A sum of squares for an Ising model with transverse fields on some sites on an open chain of four sites

Each site has a spin ½ with Pauli matrices X, Y, Z, and a string is a product of these. Enclose the lowest eigenvalue E₀ of
  (a) H = Z₁Z₂ + Z₂Z₃ + Z₃Z₄ − 2X₂ − 2X₃ − X₄
  (b) H = −4Z₁Z₂ − Z₂Z₃ − 3Z₃Z₄ − X₂ − 4X₃ − X₄
  (c) H = Z₁Z₂ + Z₂Z₃ + Z₃Z₄ − 2X₁ − X₃ − 2X₄

Bounds are rounded outwards (lower ones down, upper ones up). Unless stated otherwise, percentages come from the rounded numbers as printed.

(a) Giving each term its own lowest eigenvalue, E₀ ≥ −8. The aim is to write the energy as a constant plus squares A†A, whose means cannot be negative. In A†A, two strings with real coefficients leave a cross term only if they commute, and a relative factor i reverses that. Take
  A₁ = 9 − 10X₃ + 3iZ₂Y₃ + 3iZ₃Y₄ − Z₁Z₃
    A₁†A₁ = 200 − 180X₃ − 18Z₁Z₃ + 60Z₂Z₃ − 60Y₃Y₄ − 6Z₁Z₂X₃
  A₂ = 5 + 2Z₁Z₂ + Z₂Z₃ − 4X₂
    A₂² = 46 + 20Z₁Z₂ + 10Z₂Z₃ − 40X₂ + 4Z₁Z₃
  A₃ = 3Z₃ + 4Z₄ − 2iY₃ − 3iY₄
    A₃†A₃ = 38 + 24Z₃Z₄ − 12X₃ − 24X₄ + 12Y₃Y₄
Let W = A₁†A₁ + 6A₂² + 5A₃†A₃, and compare it with the energy term by term:
operator | coefficient in W | in 120H
Z₁Z₂ | 6·20 = 120 | 120
Z₂Z₃ | 60 + 6·10 = 120 | 120
Z₃Z₄ | 5·24 = 120 | 120
X₂ | 6·(−40) = −240 | −240
X₃ | −180 + 5·(−12) = −240 | −240
X₄ | 5·(−24) = −120 | −120
Z₁Z₃ | −18 + 6·4 = 6 | 0
Y₃Y₄ | −60 + 5·12 = 0 | 0
Z₁Z₂X₃ | −6 | 0
1 | 200 + 6·46 + 5·38 = 666 | 0
So 120H = W − 666 − 6Z₁Z₃ + 6Z₁Z₂X₃. As ⟨W⟩ ≥ 0 and no string's mean exceeds 1 in size, E₀ ≥ (−666 − 6 − 6)/120 = −5.65.

For an upper bound, start from the uniform mixture with X₂ = X₃ = X₄ = 1. With c = cos θ and s = sin θ, U = exp(iθG/2) has U†PU = cP + i·sPG if P anticommutes with G. Apply U in turn for
  G = Z₁Y₂, c₁ = 15/17, s₁ = −8/17
  G = Z₃Y₄, c₂ = 24/25, s₂ = −7/25
  G = Z₂Y₃, c₃ = 24/25, s₃ = −7/25
Only products of the fixed strings have nonzero means in the starting state, so ⟨Z₁Z₂⟩ = s₁ = −8/17, ⟨Z₂Z₃⟩ = c₂s₃ = −168/625, ⟨Z₃Z₄⟩ = s₂c₃ = −168/625, ⟨X₂⟩ = c₁c₃ = 72/85, ⟨X₃⟩ = c₂c₃ = 576/625, ⟨X₄⟩ = c₂ = 24/25. This gives ⟨H⟩ = −8/17 − 168/625 − 168/625 − 2·(72/85) − 2·(576/625) − 24/25 ≤ −5.5055.

Hence −5.65 ≤ E₀ ≤ −5.5055, a gap of 2.6% of the trial energy's depth below the spectrum's mean (at 0). Numerically (uncertified) E₀ ≈ −5.5571, so the lower bound has 64% of the slack. Of the unrounded lower bound's slack in the ground state, in shares rounded to add up, the squares in turn hold 5%, 18%, 6%, and the leftover terms 71%.

(b) Term by term, E₀ ≥ −14. Take
  A₁ = 4Z₂Z₃ − iY₂Z₃ − 4Z₁Z₃
    A₁†A₁ = 33 − 8X₂ − 32Z₁Z₂
  A₂ = 8 − 12X₃ − 5iZ₂Y₃ − 4iZ₃Y₄
    A₂†A₂ = 249 − 192X₃ − 120Z₂Z₃ + 96Y₃Y₄
  A₃ = 6Z₃ − 5Z₄ − 4iY₃ + 2iY₄
    A₃†A₃ = 81 − 60Z₃Z₄ − 48X₃ − 20X₄ − 16Y₃Y₄
Let W = 15A₁†A₁ + A₂†A₂ + 6A₃†A₃:
operator | in W | in 120H
Z₁Z₂ | 15·(−32) = −480 | −480
Z₂Z₃ | −120 | −120
Z₃Z₄ | 6·(−60) = −360 | −360
X₂ | 15·(−8) = −120 | −120
X₃ | −192 + 6·(−48) = −480 | −480
X₄ | 6·(−20) = −120 | −120
Y₃Y₄ | 96 + 6·(−16) = 0 | 0
1 | 15·33 + 249 + 6·81 = 1230 | 0
So 120H = W − 1230. As ⟨W⟩ ≥ 0, E₀ ≥ −41/4 = −10.25.

For an upper bound, take these blocks side by side (unnormalized, with Z = 1 on ↑):
  7|↑↑⟩ + |↑↓⟩ on sites 1 and 2, with ⟨X₂⟩ = 7/25, ⟨Z₂⟩ = ⟨Z₁Z₂⟩ = 24/25
  7|↑↑⟩ + 2|↑↓⟩ + 3|↓↑⟩ + 3|↓↓⟩ on sites 3 and 4, with ⟨X₃⟩ = 54/71, ⟨Z₃⟩ = 35/71, ⟨X₄⟩ = 46/71, ⟨Z₃Z₄⟩ = 45/71
A term's mean is the product of its parts' means in the blocks. This gives ⟨H⟩ = −4·(24/25) − (24/25)·(35/71) − 3·(45/71) − 7/25 − 4·(54/71) − 46/71 ≤ −10.1847.

Hence −10.25 ≤ E₀ ≤ −10.1847, a gap of 0.64% of the trial energy's depth below the spectrum's mean (at 0). Numerically E₀ ≈ −10.2119, so the lower bound has 58% of the slack. The squares hold 12%, 86%, 2%.

(c) Term by term, E₀ ≥ −8. Take
  A₁ = 4Z₃Z₄ + X₃ − 3iY₃Z₄ + 3Z₂Z₄
    A₁†A₁ = 35 − 24X₃ + 24Z₂Z₃ + 6Z₃Z₄ + 6Z₂X₃Z₄
  A₂ = 3 + 9Z₃Z₄ − iZ₂Y₃ − 8iZ₃Y₄
    A₂†A₂ = 155 + 54Z₃Z₄ − 18Z₂X₃Z₄ − 144X₄
  A₃ = 9Z₁ + 4Z₂ − 8iY₁
    A₃†A₃ = 161 + 72Z₁Z₂ − 144X₁
Let W = 3A₁†A₁ + A₂†A₂ + A₃†A₃:
operator | in W | in 72H
Z₁Z₂ | 72 | 72
Z₂Z₃ | 3·24 = 72 | 72
Z₃Z₄ | 3·6 + 54 = 72 | 72
X₁ | −144 | −144
X₃ | 3·(−24) = −72 | −72
X₄ | −144 | −144
Z₂X₃Z₄ | 3·6 − 18 = 0 | 0
1 | 3·35 + 155 + 161 = 421 | 0
So 72H = W − 421. Thus E₀ ≥ −421/72 ≥ −5.8473.

For an upper bound, take these blocks side by side:
  2|↑↑⟩ + 3|↓↑⟩ on sites 1 and 2, with ⟨X₁⟩ = 12/13, ⟨Z₂⟩ = 1, ⟨Z₁Z₂⟩ = −5/13
  |↑↑⟩ + |↑↓⟩ + 3|↓↑⟩ + 2|↓↓⟩ on sites 3 and 4, with ⟨X₃⟩ = 2/3, ⟨Z₃⟩ = −11/15, ⟨X₄⟩ = 14/15, ⟨Z₃Z₄⟩ = −1/3
This gives ⟨H⟩ = −5/13 − 11/15 − 1/3 − 2·(12/13) − 2/3 − 2·(14/15) = −379/65 ≤ −5.8307.

Hence −5.8473 ≤ E₀ ≤ −5.8307, a gap of 0.28% of the trial energy's depth below the spectrum's mean (at 0). Numerically E₀ ≈ −5.8416, so the upper bound has 66% of the slack. The squares hold 40%, 59%, 1%.